Handy–Bessis bounds for the well x⁸ + x⁶ + 2x³ + 3x²

A particle on the whole line has H = p² + V, with V = x⁸ + x⁶ + 2x³ + 3x² and ħ = 2m = 1. Bound the lowest level, E₀.

Bounds, including derived ones, are rounded outwards (lower ones down, upper ones up). Widths come from the printed numbers.

The lowest state has no node, so μₜ = ∫xᵗψ dx are the moments of a positive measure. For a test function h, (H − E)h = R with
  R = −h″ + (x⁸ + x⁶ + 2x³ + 3x² − E)h.
At E = E₀, ∫Rψ dx = 0. Taking h = xᵗ gives
  μₜ₊₈ + μₜ₊₆ + 2μₜ₊₃ + 3μₜ₊₂ − Eμₜ − t(t − 1)μₜ₋₂ = 0
With μ₀ = 1, in terms of E, μ₁, μ₂, μ₃, μ₄, μ₅, μ₆ and μ₇,
  μ₈ = E − 3μ₂ − 2μ₃ − μ₆
  μ₉ = Eμ₁ − 3μ₃ − 2μ₄ − μ₇
  μ₁₀ = 2 − E + 3μ₂ + Eμ₂ + 2μ₃ − 3μ₄ − 2μ₅ + μ₆
  μ₁₁ = 6μ₁ − Eμ₁ + 3μ₃ + Eμ₃ + 2μ₄ − 3μ₅ − 2μ₆ + μ₇

Their Hankel matrix must be positive. For instance,
  μ₆μ₈ − μ₇² = Eμ₆ − 3μ₂μ₆ − 2μ₃μ₆ − μ₆² − μ₇² ≥ 0
Where that fails, some h has R > 0, which the integral above forbids at E₀. At E = 1.6,
  h = x⁴ + 0.3x³ − 4x² − 0.6x + 4.9
  h″ = 12x² + 1.8x − 8
  R = x¹² + 0.3x¹¹ − 3x¹⁰ − 0.3x⁹ + 0.9x⁸ + 1.4x⁷ + 8.5x⁶ − 7.1x⁵ − 14.8x⁴ + 7.52x³ + 9.1x² − 0.84x + 0.16
R is positive, with minimum 0.14 at x ≈ 0.0440. As h > 0 too, the local energy E + R/h exceeds E, and E₀ > 1.6 (Barta).
At E = 2.2,
  h = x⁶ + 0.5x⁵ − 8x⁴ − 3x³ + 23x² + 4.2x − 22.6
  h″ = 30x⁴ + 10x³ − 96x² − 18x + 46
  R = x¹⁴ + 0.5x¹³ − 7x¹² − 2.5x¹¹ + 15x¹⁰ + 3.2x⁹ + 4.4x⁸ − 10.3x⁷ − 54.8x⁶ + 35.9x⁵ + 65x⁴ − 36x³ − 22.4x² + 8.76x + 3.72
R is positive, with minimum 0.028 at x ≈ −0.404. Here h changes sign at x ≈ −1.49 and 1.50. Kept only where h < 0, so that hR < 0, the test function is a trial state of energy below E, so E₀ < 2.2.
The table has the best bounds found as more moments are used, each with an exactly checked h. Diagonalization guides the search for E. The interval's width is relative to the first excitation energy, E₁ − E₀ ≈ 4.82.

moments up to | matrix size | E₀ | width | seconds
x⁸ | 5 | ≥ −0.1 | — | 0.02
x¹⁰ | 6 | ≥ −0.1 | — | 0.03
x¹² | 7 | ≥ 1.71 | — | 0.03
x¹⁴ | 8 | [1.72, 2.16] | 0.091 | 0.04
x¹⁶ | 9 | [1.91, 2.13] | 0.046 | 0.05
x²⁰ | 11 | [2.0039, 2.036] | 0.0067 | 0.09
x²⁴ | 13 | [2.0052, 2.0101] | 0.0010 | 0.1
x²⁸ | 15 | [2.00858, 2.00920] | 1.3×10⁻⁴ | 0.2
x³² | 17 | [2.00869, 2.008791] | 2.1×10⁻⁵ | 0.2
x⁴⁰ | 21 | [2.0087576, 2.0087599] | 4.8×10⁻⁷ | 0.4

Any positive factor may multiply both the measure and the test function, which changes the recursion. With moments up to x¹⁴, and factors scaled to the diagonalized state's size:

factor | E₀ | width
exp(−0.5x²) | [1.86, 2.21] | 0.073
exp(−x²) | [1.83, 2.10] | 0.056
exp(−3x²) | [1.70, 2.6] | 0.19
exp(−0.4x⁴) | [1.4, 2.24] | 0.17
exp(−x⁴) | ≤ 2.7 | —
exp(−3x⁴) | ≤ 3.2 | —

With the factor exp(−x²),
  R = −h″ + 4xh′ + (x⁸ + x⁶ + 2x³ − x² + 2 − E)h
  μₜ₊₈ + μₜ₊₆ + 2μₜ₊₃ − μₜ₊₂ + [2(2t + 1) − E]μₜ − t(t − 1)μₜ₋₂ = 0
At E = 1.96,
  h = x⁸ − 3x⁶ + 2x⁵ − x⁴ − 3.2x³ − 4x + 23.7
  h′ = 8x⁷ − 18x⁵ + 10x⁴ − 4x³ − 9.6x² − 4
  h″ = 56x⁶ − 90x⁴ + 40x³ − 12x² − 19.2x
  R = x¹⁶ − 2x¹⁴ + 2x¹³ − 4x¹² + 0.8x¹¹ − 2x¹⁰ − 13.2x⁹ + 62.74x⁸ − 8x⁷ − 109.82x⁶ + 43.28x⁵ + 65.96x⁴ − 27.128x³ − 11.7x² + 3.04x + 0.948
R is positive, with minimum 0.056 at x ≈ −0.275. Also h > 0, so E₀ > 1.96.
At E = 2.13,
  h = x⁶ − 4x⁵ + 10x⁴ + 6x³ + 2x² + 9x − 62
  h′ = 6x⁵ − 20x⁴ + 40x³ + 18x² + 4x + 9
  h″ = 30x⁴ − 80x³ + 120x² + 36x + 4
  R = x¹⁴ − 4x¹³ + 11x¹² + 2x¹¹ + 12x¹⁰ + 17x⁹ − 69x⁸ + 33x⁷ − 36.13x⁶ − 81.48x⁵ + 144.7x⁴ + 18.22x³ − 42.26x² − 1.17x + 4.06
R is positive, with minimum 0.72 at x ≈ 0.415. Here h changes sign at x ≈ −1.50 and 1.44, so E₀ < 2.13.

moments up to | E₀ with this factor | width | seconds
x⁸ | ≥ 0.6 | — | 0.02
x¹⁰ | [1.56, 2.8] | 0.26 | 0.02
x¹² | [1.65, 2.22] | 0.12 | 0.03
x¹⁴ | [1.83, 2.10] | 0.056 | 0.03
x¹⁶ | [1.972, 2.10] | 0.027 | 0.04
x²⁰ | [1.995, 2.014] | 0.0039 | 0.08
x²⁴ | [2.0080, 2.0108] | 5.8×10⁻⁴ | 0.2
x²⁸ | [2.00846, 2.00886] | 8.3×10⁻⁵ | 0.2
x³² | [2.008745, 2.008801] | 1.2×10⁻⁵ | 0.2
x⁴⁰ | [2.00875820, 2.0087593] | 2.3×10⁻⁷ | 0.5

E₀ is concave in the coefficient of x⁶ in V, with slope ⟨x⁶⟩. The same method gives E₀ ≥ 1.9758972 at 0.7 and E₀ ≥ 2.0393018 at 1.3. The chords to E₀ ≤ 2.0087593 at 1 put ⟨x⁶⟩ in [0.1018, 0.1096], and diagonalization gives 0.1055.

Perturbation theory about the oscillator 4x², whose lowest state is exp(−x²), multiplies that state by 1 + h₁ + h₂ + …, with
  h₁ = (−384x − 303x² − 256x³ − 330x⁴ − 176x⁶ − 48x⁸)/1536
Its partial sums, of the terms as rounded, compare with the best bounds on E₀ as follows.

order | energy term | sum | (sum − nearer bound)/(E₁ − E₀)
0 and 1 | 613/256 ≈ 2.395 | 2.395 | 0.080
2 | ≈ −3.424 | −1.029 | −0.63
3 | ≈ 83.891 | 82.862 | 17

Let E* be the lowest level for V = x⁸ + x⁶ + x³ + 3x². With test functions exp(−x²) h,
  R = −h″ + 4xh′ + (x⁸ + x⁶ + x³ − x² + 2 − E)h
  μₜ₊₈ + μₜ₊₆ + μₜ₊₃ − μₜ₊₂ + [2(2t + 1) − E]μₜ − t(t − 1)μₜ₋₂ = 0
  μ₈ = −2 + E + μ₂ − μ₃ − μ₆
  μ₉ = −6μ₁ + Eμ₁ + μ₃ − μ₄ − μ₇
  μ₁₀ = 4 − E − 11μ₂ + Eμ₂ + μ₃ + μ₄ − μ₅ + μ₆
At E = 1.85,
  h = x⁶ − 5x⁴ − 4x³ + 4x² − 7x + 56
  h′ = 6x⁵ − 20x³ − 12x² + 8x − 7
  h″ = 30x⁴ − 60x² − 24x + 8
  R = x¹⁴ − 4x¹² − 4x¹¹ − x¹⁰ − 10x⁹ + 59x⁸ − 12x⁷ + 81.15x⁶ + 8x⁵ − 121.75x⁴ + 14.4x³ + 36.6x² − 5.05x + 0.4
R is positive, with minimum 0.23 at x ≈ 0.0683. Also h > 0, so E* > 1.85.
At E = 2.2,
  h = x⁴ + 0.1x³ + 0.4x² + 0.3x − 5.7
  h′ = 4x³ + 0.3x² + 0.8x + 0.3
  h″ = 12x² + 0.6x + 0.8
  R = x¹² + 0.1x¹¹ + 1.4x¹⁰ + 0.4x⁹ − 5.3x⁸ + 1.3x⁷ − 6.6x⁶ + 0.3x⁵ + 15.7x⁴ − 4.82x³ − 3.18x² + 0.54x + 0.34
R is positive, with minimum 0.088 at x ≈ 0.474. Here h changes sign at x ≈ −1.54 and 1.43, so E* < 2.2.
Moments up to x⁴⁰ put E* in [2.04936742, 2.04936811], and E* − E₀ in [0.04060812, 0.04060991].